³⁴Cl in the s1/2–d3/2 shell model with a Gaussian force, spin 4

³⁴Cl is modelled as three protons and three neutrons outside an inert ²⁸Si core, in the finite basis of the orbits 1s1/2 and 0d3/2 at ε = 0 and 1.3 MeV. They interact only through the force v exp(−r₁₂²/b²), for oscillator orbitals of length b, with v = −36, −24, 12 and 60 MeV in triplet-even, singlet-even, triplet-odd and singlet-odd states. Bound E, the lowest of the 7 levels with spin I = 4.

Bounds are rounded outwards (lower ones down, upper ones up). Gaps come from the printed numbers, and each set of other percentages is rounded to sum to 100%, counting any unlisted rest.

Diagonal elements of the interaction V, in MeV:
s1/2–s1/2, J = 0, 1: −1.95, −2.93
s1/2–d3/2, J = 1, 2: −2.78, −0.56 (T = 0) and 0.56, −0.41 (T = 1)
d3/2–d3/2, J = 0…3: −0.81, −0.10, −0.09, −2.02
Between J = 0 pairs in s1/2, d3/2, V ≈ [−1.95, −0.52; −0.52, −0.81].

Average over all determinants of protons (s1/2)² (d3/2)¹, neutrons (s1/2)² (d3/2)¹. Pair counts times means of the unrounded V, isospin 0 then 1, are 3·(−2.930) + 3·(−1.953) for s1/2–s1/2, 2·(−1.390) + 6·(−0.046) for s1/2–d3/2 and (5/8)·(−1.444) + (3/8)·(−0.207) for d3/2–d3/2. With Σε = 2.6, this centroid, taken without regard to spin, is −16.09.

H is the sum over 15 pairs of V + (ε₁ + ε₂)/5, whose lowest eigenvalues, with their (J, T), are at least −3.010 (1, 0), −2.756 (1, 0), −2.105 (0, 1) and −1.499 (3, 0). So E ≥ 15·(−3.010) ≥ −45.15. By Yang's bound one pair state holds at most 6·8/(2·12) = 2 pairs, so filling the multiplets gives E ≥ 6·(−3.010) + 6·(−2.756) + 3·(−2.105) ≥ −40.92.

Minimizing ⟨H⟩ over two-body density matrices that obey necessary conditions gives a lower bound. Coupled to good angular momentum, the matrix has 15 entries, with ⟨I²⟩ = 20 (which fixes the spin only on average). D, Q and G require ⟨O†O⟩ ≥ 0 for O = aa, a†a† and a†a, and T1 and T2 require ⟨O†O + OO†⟩ ≥ 0 for a†a†a† and a†a†a, in blocks labelled by the rank and isospin of O. Where a row's optimum clearly violates a block not yet imposed, one is named.
conditions | blocks, largest size | E ≥ | gap | violated eigenvalue | time
D | 6, 3 | −42.17 | 973% | G(0, 1): −5.3 | 10 ms
DQ | 12, 3 | −35.69 | 767% | G(0, 1): −2.0 | 20 ms
DG | 14, 4 | −15.63 | 130% | Q(1, 1): −0.032 | 20 ms
DQG | 20, 4 | −15.25 | 118% | T2(1/2, 1/2): −0.15 | 30 ms
+T1 | 27, 5 | −12.88 | 43% | T2(1/2, 1/2): −0.037 | 40 ms
+T2 | 36, 17 | −12.63 | 35% | – | 70 ms
From above, diagonalization (8 states, 7 ms) gives −11.53. So −12.63 ≤ E ≤ −11.53 MeV, with the lower bound from the +T2 row, whose own certificate isn't printed. Gaps to that upper bound are shares of 3.15 MeV, the depth of V's lowest eigenvalue.

In the trial state, the DQG certificate's squares make up its gap of 3.72 MeV (G 77%, Q 17%, D 6%). Of its 8 G blocks, these matter most. Listed, from unrounded values, are the lowest eigenvalue at the DQ optimum, the MeV lost if the block is dropped, its squares' value in the trial state, and the main transitions in its leading square.
block | eigenvalue | loss | value | transitions
(0, 1) | −2.00 | 7.3 | 1.61 | 94% d3/2→d3/2, 6% s1/2→s1/2
(1, 1) | −1.03 | 0.94 | 0.87 | 75% d3/2→d3/2, 13% d3/2→s1/2, 11% s1/2→s1/2
(1, 0) | −0.88 | 0.17 | 0.36 | 45% d3/2→s1/2, 44% s1/2→s1/2, 8% d3/2→d3/2

The orbits' occupations (uncertified), and the number of pairs in the fullest J = 0 isotriplet:
optimum | s1/2 | d3/2 | pairs
DQ | 2.00 | 4.00 | <0.001
DQG | 3.09 | 2.91 | 2.19
+T1 | 3.21 | 2.79 | 1.85
+T2 | 3.12 | 2.88 | 1.68
diagonalization | 2.98 | 3.02 | 1.49

The lowest level of each of these spins, with the same H, has these two lower bounds and upper bound:
I | DQG | +T2 | E ≤
0 | −17.66 | −16.34 | −16.20
1 | −17.91 | −16.71 | −15.52
2 | −18.06 | −17.07 | −15.34
3 | −17.77 | −17.35 | −17.32
4 | −15.25 | −12.63 | −11.53
5 | −11.13 | −6.68 | −6.67
Above the I = 3 level, I = 0 lies at 0.98 to 1.15, I = 1 lies at 0.61 to 1.83 and I = 2 lies at 0.25 to 2.01 MeV, and I = 4 and 5 lie above it too. A mixture of the I = 3 and 5 trial states has the same ⟨I²⟩ as I = 4 and an energy of at most −12.58, so no further positivity condition could lift that spin's bound above that energy.